Uncertainty principles compared for a Coulomb-plus-quartic potential in three dimensions

(a) A particle in three dimensions has H = −∇² + V with V = r⁴/4 − 6/r (ħ²/2m = 1). E₀ is its lowest energy with angular momentum ℓ = 1. Find which inequalities for the kinetic energy T bound E₀, and how well.
(b) As in (a), with V = r⁴/4 − 10/r.

Bounds are rounded outwards (lower ones down, upper ones up). Gaps and percentages come from the rounded numbers as printed.

(a) Writing ψ = rYf(r), with Y a spherical harmonic, makes f a radial function in 5 dimensions, with ∇²f = f″ + 4f′/r and weight r⁴.

The radial field r^q has divergence (q + 4)r^(q − 1), so Cauchy–Schwarz gives 4T⟨r^(2q)⟩ ≥ (q + 4)²⟨r^(q − 1)⟩². The power means ⟨r^k⟩^(1/k) grow with k.

Hardy, q = −1. T ≥ (9/4)⟨1/r²⟩, so H ≥ U = r⁴/4 − 6/r + 9/(4r²), and
  r²(U + 59/15) = r⁶/4 + 59r²/15 − 6r + 9/4 = (r − 2/3)²(r⁴/4 + r³/3 + r²/3 + 8r/27 + 73/405) + 4(r − 1193/1620)² + 104/164025 ≥ 0
gives E₀ ≥ −59/15 > −3.94.

Coulomb, q = 0. With s = 1/⟨1/r⟩, T ≥ 4/s², while ⟨r⁴⟩ ≥ s⁴ and ⟨1/r⟩ = 1/s. So ⟨H⟩ ≥ F = s⁴/4 − 6/s + 4/s², and
  s²(F + 29/16) = s⁶/4 + 29s²/16 − 6s + 4 = s(s − 1)²(s³/4 + s²/2 + 3s/4 + 1) + (49/16)(s − 8/7)² ≥ 0
gives E₀ ≥ −29/16 > −1.82.

Heisenberg, q = 1. With s = √⟨r²⟩, T ≥ 25/(4s²). But ⟨1/r⟩ ≥ 1/s points the wrong way for −6/r, so the minimum of s⁴/4 − 6/s + 25/(4s²), about −0.2033, is not shown to be a bound. Numerically it lies above E₀.

Sharing T. A share α holds off the attraction, as αT − 6⟨1/r⟩ ≥ −9/(4α) by q = 0, and the rest uses q = 1, with s = √⟨r²⟩ and T ≥ 25/(4s²). The best share is near 0.73. For α = 2/3 the rest is at least F = s⁴/4 + 25/(12s²), and
  s²(F − 31/16) = s⁶/4 − 31s²/16 + 25/12 = (1/4)s²(s² − 3/2)² + (3/4)(s² − 5/3)² ≥ 0
gives E₀ ≥ −27/8 + 31/16 = −23/16 > −1.44.

Upper bound. The mean energy of any trial state is at least E₀. The state f = e^(−a²r²/2) has ⟨rⁿ⁺²⟩/⟨rⁿ⟩ = (n + 5)/(2a²) and ⟨r⟩ = 8/(3√π·a), and kinetic energy 5a²/2. So ⟨H⟩ = 5a²/2 + 35/(16a⁴) − 8a/√π, which has a minimum near a = 1.33, and a = 4/3 gives E₀ ≤ 40/9 + 2835/4096 − 32/(3√π) < −0.88.

So −1.44 ≤ E₀ ≤ −0.88, a gap of 12% of the kinetic energy (4.62). Numerically (uncertified) E₀ ≈ −0.994. On the same scale the lower bounds −3.94, −1.82 and −1.44 miss it by 64%, 18% and 9.7%, and the upper by 2.5%.

(b) Hardy, q = −1. T ≥ (9/4)⟨1/r²⟩, so H ≥ U = r⁴/4 − 10/r + 9/(4r²), and
  r²(U + 100/9) = r⁶/4 + 100r²/9 − 10r + 9/4 = (100/9)(r − 9/20)² + r⁶/4 ≥ 0
gives E₀ ≥ −100/9 > −11.112.

Coulomb, q = 0. With s = 1/⟨1/r⟩, T ≥ 4/s², while ⟨r⁴⟩ ≥ s⁴ and ⟨1/r⟩ = 1/s. So ⟨H⟩ ≥ F = s⁴/4 − 10/s + 4/s², and
  s²(F + 25/4) = s⁶/4 + 25s²/4 − 10s + 4 = (25/4)(s − 4/5)² + s⁶/4 ≥ 0
gives E₀ ≥ −25/4 = −6.25.

Heisenberg, q = 1. With s = √⟨r²⟩, T ≥ 25/(4s²). But ⟨1/r⟩ ≥ 1/s points the wrong way for −10/r, so the minimum of s⁴/4 − 10/s + 25/(4s²), about −3.561, is not shown to be a bound. Numerically it lies above E₀.

Sharing T. A share α holds off the attraction, as αT − 10⟨1/r⟩ ≥ −25/(4α) by q = 0, and the rest uses q = 1, with s = √⟨r²⟩ and T ≥ 25/(4s²). The best share is near 0.94. For α = 11/12 the rest is at least F = s⁴/4 + 25/(48s²), and
  s²(F − 3/4) = s⁶/4 − 3s²/4 + 25/48 = (s² − 1)²(s²/4 + 1/2) + 1/48 ≥ 0
gives E₀ ≥ −75/11 + 3/4 = −267/44 > −6.069.

Upper bound. The state f = e^(−ar) has ⟨rⁿ⁺¹⟩/⟨rⁿ⟩ = (n + 5)/(2a), and kinetic energy a². So ⟨H⟩ = a² + 105/(4a⁴) − 5a, which has a minimum near a = 2.80, and a = 8/3 gives E₀ ≤ 64/9 + 8505/16384 − 40/3 < −5.703.

A more flexible state does better. Take f = (1 − 7r/20)φ with φ = e^(−9r/4), so that f′/φ = 63r/80 − 13/5. Averaging over the normalized φ², ⟨rⁿ⁺¹⟩/⟨rⁿ⟩ = 2(n + 5)/9, so ⟨1/r⟩ = 9/8, ⟨r⟩ = 10/9, ⟨r²⟩ = 40/27, ⟨r⁴⟩ = 8960/2187, ⟨r⁵⟩ = 17920/2187 and ⟨r⁶⟩ = 358400/19683. Then
  norm = ⟨49r²/400 − 7r/10 + 1⟩ = 49/270 − 7/9 + 1 = 109/270
  kinetic = ⟨3969r²/6400 − 819r/200 + 169/25⟩ = 147/160 − 91/20 + 169/25 = 2503/800
  potential = ⟨49r⁶/1600 − 7r⁵/40 + r⁴/4 − 49r/40 + 7 − 10/r⟩ = 10976/19683 − 3136/2187 + 2240/2187 − 49/36 + 7 − 45/4 = −215063/39366
and E₀ ≤ (2503/800 − 215063/39366)/(109/270) < −5.782.

So −6.069 ≤ E₀ ≤ −5.782, a gap of 3.8% of the kinetic energy (7.54). Numerically (uncertified) E₀ ≈ −5.8043. On the same scale the lower bounds −11.112, −6.250 and −6.069 miss it by 70%, 5.9% and 3.5%, and the upper bounds −5.703 and −5.782 by 1.3% and 0.30%.